Sum-rule bounds on the π polarizability of 3-aminopyrrole

3-Aminopyrrole, C₄H₆N₂, is the planar ring NH–CH–C(NH₂)–CH–CH, numbered 1 to 5 in that order, with N6 on C3. The ring atoms lie on a circle in the yz plane, with z pointing from its centre to N1 and numbers increasing from +z towards +y, and outside bonds are radial (120° angles within substituents). It has N1–C2 = 1.38, C2–C3 = 1.40, C3–C4 = 1.43, C4–C5 = 1.39, C5–N1 = 1.36, C3–N6 = 1.38, N–H = 1.01 and C–H = 1.09 Å. Ĥ is the Coulomb Hamiltonian of 8 π electrons (36 more are frozen) in 6 orbitals: π₁² π₂² π₃² π₄² of Hartree–Fock (RHF) in cc-pVDZ, and the 2 virtual π combinations closest to the STO-3G space. Its rounded integrals define a finite-basis problem, not the continuum one. Energies are in Eh, with totals counted from E(RHF) = −263.849 Eh. The Fock levels are π₁ −0.560 (40% on N1), π₂ −0.457 (61% on N6), π₃ −0.307 (50% on C4), π₄ −0.254 (40% on C2), π₅ 0.303 (38% on C5) and π₆ 0.395 (44% on C3). Percentages are uncertified weights of orbitals on atoms and, below, of vectors in excitations i → a of the RHF determinant (only the largest are listed).

ψ is the lowest of 105 ¹A′ states (in Cs). An excited state n, at ω above it, has strength s = |⟨n|Z|ψ⟩|², where Z sums the electrons' coordinates. Bound α_zz = 2Σs/ω, and likewise α_yy, in atomic units, from the sums m_k = Σsωᵏ, which are expectation values in ψ, and a sharp floor under ω. Bounds are rounded outwards. Widths are taken from the printed bounds; other table entries, intermediate steps and diagnostics use unrounded values.

Z takes ψ into 104 excited ¹A′ states, as 38% π₃ → π₅, 37% π₄ → π₆ and 11% π₄ → π₅. The lowest (28% π₄ → π₅) has ω ≥ Δ = 0.303. Both ψ and Δ come from an untimed diagonalization, and are then verified. The sums are m₀ = 4.26156, m₁ = 1.90790, m₂ = 0.877941 and m₃ = 0.421549. Putting every ω at Δ gives Unsöld's α_zz ≤ 2m₀/Δ = 8.5231/0.303 ≈ 28.2. The mean is a₁ = m₁/m₀ = 0.44770, so by convexity α_zz ≥ 8.5231/0.44770 ≈ 19.03. With the variance b₁² = m₂/m₀ − a₁² ≈ 0.00558, the worst case is a 2×2 matrix with elements a₁, b₁ and a* that has one level at Δ. That needs a* = 0.303 + 0.00558/(0.44770 − 0.303) ≈ 0.3416, so α_zz ≤ 8.5231/(0.44770 − 0.00558/0.3416) ≈ 19.76. From m₃ the true element is a₂ ≈ 0.7508, and 8.5231/(0.44770 − 0.00558/0.7508) ≈ 19.358 is a lower bound again. In general the sums through m_2k fix k Lanczos steps, and α_zz = 2m₀/(a₁ − b₁²/(a₂ − b₂²/…)). As the derivatives of 1/ω alternate in sign, this is too low when cut off after a_k (Gauss), and too high when closed by the a* that puts a pole at Δ (Radau):
k | a_k | b_k | a* | α_zz ≥ | ≤ | width/middle
1 | 0.4477 | 0.07470 | 0.3416 | 19.03 | 19.76 | 3.8%
2 | 0.7508 | 0.2887 | 0.5067 | 19.358 | 19.452 | 0.48%
3 | 0.9165 | 0.4311 | 0.7563 | 19.404 | 19.424 | 0.10%
4 | 1.117 | 0.4345 | 0.8264 | 19.4158 | 19.4200 | 0.022%

The 4 steps take 0.5 ms. At k = 2, Gauss puts the rounded strengths 4.042 at 0.430 and 0.220 at 0.768, and Radau 0.347 at 0.303, 3.850 at 0.452 and 0.065 at 0.950. The uncertified spectrum's main lines are 0.167 at 0.304 (28% π₄ → π₅), 3.26 at 0.431 (50% π₄ → π₆) and 0.383 at 0.460 (63% π₃ → π₆). Radau's pole at Δ gives 12% of its bound, and the real level 5.7% of α_zz. The upper side has 34% of the unrounded slack. The oscillator strengths sum to 2m₁ = 3.82, against 8 active electrons.

Y takes ψ into 104 excited ¹A′ states, as 36% π₄ → π₅, 27% π₃ → π₆ and 14% π₃ → π₅. The lowest (28% π₄ → π₅) has ω ≥ Δ = 0.303. Here m₀ = 3.181, so α_yy ≤ 6.362/0.303 ≈ 21.0, and then:
k | a_k | b_k | a* | α_yy ≥ | ≤ | width/middle
1 | 0.4515 | 0.08162 | 0.3479 | 14.09 | 14.72 | 4.4%
2 | 0.8081 | 0.3364 | 0.5489 | 14.354 | 14.447 | 0.65%
3 | 0.9741 | 0.4169 | 0.7118 | 14.399 | 14.419 | 0.14%

By each table's last row, the difference α_zz − α_yy lies in [4.9968, 5.0210], and its sign is settled at k = 1. At a frequency ν < 0.303, 2/ω becomes 1/(ω − ν) + 1/(ω + ν). At k = 4, the ν² coefficient of α_zz lies in [105.45, 106.01], and α_zz(ν) in:
ν | k = 1 | k = 2 | k = 4
0.091 | [19.85, 20.85] | [20.24, 20.40] | [20.332, 20.343]
0.18 | [22.7, 25.2] | [23.37, 23.91] | [23.620, 23.693]
0.27 | [29.9, 48.8] | [31.6, 37.8] | [32.9, 35.0]